Density-matrix conditions for a seven-site cluster with 13 bonds in the attractive Hubbard model

The seven sites have one orbital each, and the 13 bonds are 1–2–…–7, 1–3, 1–4, 1–6, 2–6, 3–5, 3–7 and 4–6. The Hamiltonian is H = −t Σ hᵢⱼ + U Σ nᵢ↑nᵢ↓, where hᵢⱼ = Σσ (c†ᵢσ cⱼσ + h.c.) hops along a bond. Here t = 1 and U = −2, so energies are in units of t.

We bound E₀, the lowest energy of this finite lattice model with six electrons and any spin, by minimizing ⟨H⟩ under conditions that every two-electron density matrix obeys. The dual solutions are verified in interval arithmetic.

Bounds are rounded outwards (lower ones down, upper ones up, after a tiny safety margin that can shift even round values). Gaps, gains and their percentages come from the printed numbers, and those marked ≤ are rounded up.

The one-electron levels are −3.910, −0.618, −0.342, 0, 0.554, 1.618 and 2.699, so six free electrons close a shell below a gap of 0.342. The best determinant found gives E₀ ≤ −12.9386 and a Lanczos vector of spin 0 over 1225 determinants gives E₀ ≤ −13.2544, a correlation energy of 0.3158.

Averaged over spin rotations and the four permutations of the sites that preserve H, the one- and two-electron density matrices have 245 distinct entries, which fix ⟨H⟩ and are tied by ⟨Σnᵢ⟩ = 6 and ⟨c†c(Σnᵢ − 6)⟩ = 0. Condition D asks for ⟨A†A⟩ ≥ 0 for every combination A of products cc, which gives blocks of 28 singlet and 21 triplet pairs. Alone, it lets all 15 electron pairs take the ground state of two electrons with the one-body terms divided by 5. That energy is at least −2.4347 for a singlet and −0.9057 for a triplet, so E₀ ≥ 15×(−2.4347) = −36.5205. This puts 3.93 electrons in one orbital.

Q does the same for c†c†, and G for c†c less a constant, with 49 charge and 49 spin operators. T1 and T2 ask for ⟨A†A + AA†⟩ ≥ 0 with A made of ccc or of c†cc, in which three-electron terms cancel; T2 has 343 spin-½ and 147 spin-3/2 operators. Symmetry splits the blocks further.

conditions | largest block | seconds | E₀ ≥ | gap/correlation energy
DQ | 14 | 0.1 | −31.648 | 5824%
DG | 21 | 0.1 | −13.3196 | 21%
DQG | 21 | 0.1 | −13.3052 | 16%
DQG + T1 | 40 | 0.4 | −13.2908 | 12%
DQG + T2 terms within a bond | 31 | 0.3 | −13.3052 | 16%
DQG + T2 terms on any two sites | 55 | 0.3 | −13.2958 | 13%
DQG + T1 + T2 | 124 | 2.2 | −13.2596 | 1.6%

The optima found violate the missing conditions by these lowest eigenvalues, for A with a unit vector of coefficients over distinct products of spin orbitals.

optimum | Q (singlet, triplet) | G (charge, spin) | T1 (spin ½, 3/2) | T2 (spin ½, 3/2)
D | −1.3, −1.3 | −3.0, −7.9 | −1.6, −1.6 | −7.9, −7.9
DQ | imposed | −2.0, −2.1 | −0.47, −0.47 | −2.1, −2.1
DG | −0.014, −0.00063 | imposed | −0.015, −0.0052 | −0.022, −0.0094
DQG | imposed | imposed | −0.0066, −0.0040 | −0.014, −0.0091
DQG + T1 | imposed | imposed | imposed | −0.0078, −0.0048

A most violated T2 operator at the DQG optimum has 5%, 34% and 61% of its weight on one, two and three sites. Of the 0.0456 that T1 and T2 gain together, T1 alone brings 32% and T2 within bonds 0%. Taking one block out of DQG lowers its unrounded bound by 18.133 for G's spin block, 0.016 for G's charge block, 0.015 for D's singlets and 0.014 for Q's singlets, and by under 0.001 for D's triplets or Q's triplets. Some of the uncertified optimal moments compare with the symmetry-averaged trial state's as follows.

moment | DQ | DQG | all five | trial state
⟨n₁⟩ | 0.847 | 0.729 | 0.723 | 0.722
⟨n₂⟩ | 0.880 | 1.022 | 1.026 | 1.027
⟨n₃⟩ | 0.831 | 0.384 | 0.374 | 0.369
⟨n₇⟩ | 0.885 | 1.729 | 1.755 | 1.762
⟨n₁↑n₁↓⟩ | 2.092 | 0.202 | 0.191 | 0.189
⟨n₂↑n₂↓⟩ | 2.173 | 0.351 | 0.348 | 0.348
⟨n₃↑n₃↓⟩ | 2.024 | 0.068 | 0.055 | 0.052
⟨n₇↑n₇↓⟩ | 2.184 | 0.780 | 0.791 | 0.795
⟨h₁₂⟩ | 0.084 | 1.422 | 1.436 | 1.440
⟨h₁₃⟩ | 0.145 | 0.597 | 0.601 | 0.602
⟨h₁₄⟩ | 0.197 | 0.491 | 0.483 | 0.478
⟨h₂₃⟩ | 0.187 | 0.524 | 0.524 | 0.524
⟨h₃₇⟩ | 0.213 | 0.721 | 0.723 | 0.722
⟨S₁·S₂⟩ | −0.002 | −0.135 | −0.141 | −0.142
⟨S₁·S₃⟩ | −0.007 | −0.031 | −0.032 | −0.032
⟨S₁·S₄⟩ | −0.010 | −0.018 | −0.021 | −0.022
⟨S₂·S₃⟩ | −0.012 | −0.025 | −0.026 | −0.026
natural occupation 2 | 0.950 | 1.939 | 1.958 | 1.962
natural occupation 3 | 0.950 | 1.871 | 1.873 | 1.877
natural occupation 4 | 0.950 | 0.124 | 0.115 | 0.112
natural occupation 5 | 0.950 | 0.040 | 0.037 | 0.037

As the electron number N varies, the first three rungs give these lower bounds.

N | best determinant | trial spin | E₀ ≤ | DQ | DG | DQG | last gap/correlation energy
2 | −8.14406 | 0 | −8.21329 | −8.21330 | −8.21330 | −8.21330 | ≤0.02%
3 | −9.027 | 1/2 | −9.138 | −11.034 | −9.201 | −9.198 | 54%
4 | −10.543 | 0 | −10.829 | −15.782 | −10.860 | −10.854 | 8.7%
5 | −11.386 | 1/2 | −11.534 | −22.715 | −12.069 | −12.024 | 331%
6 | −12.9386 | 0 | −13.2544 | −31.648 | −13.3196 | −13.3052 | 16%
7 | −13.331 | 1/2 | −13.667 | −42.001 | −14.234 | −14.147 | 143%
8 | −14.733 | 0 | −15.094 | −34.078 | −15.174 | −15.149 | 15%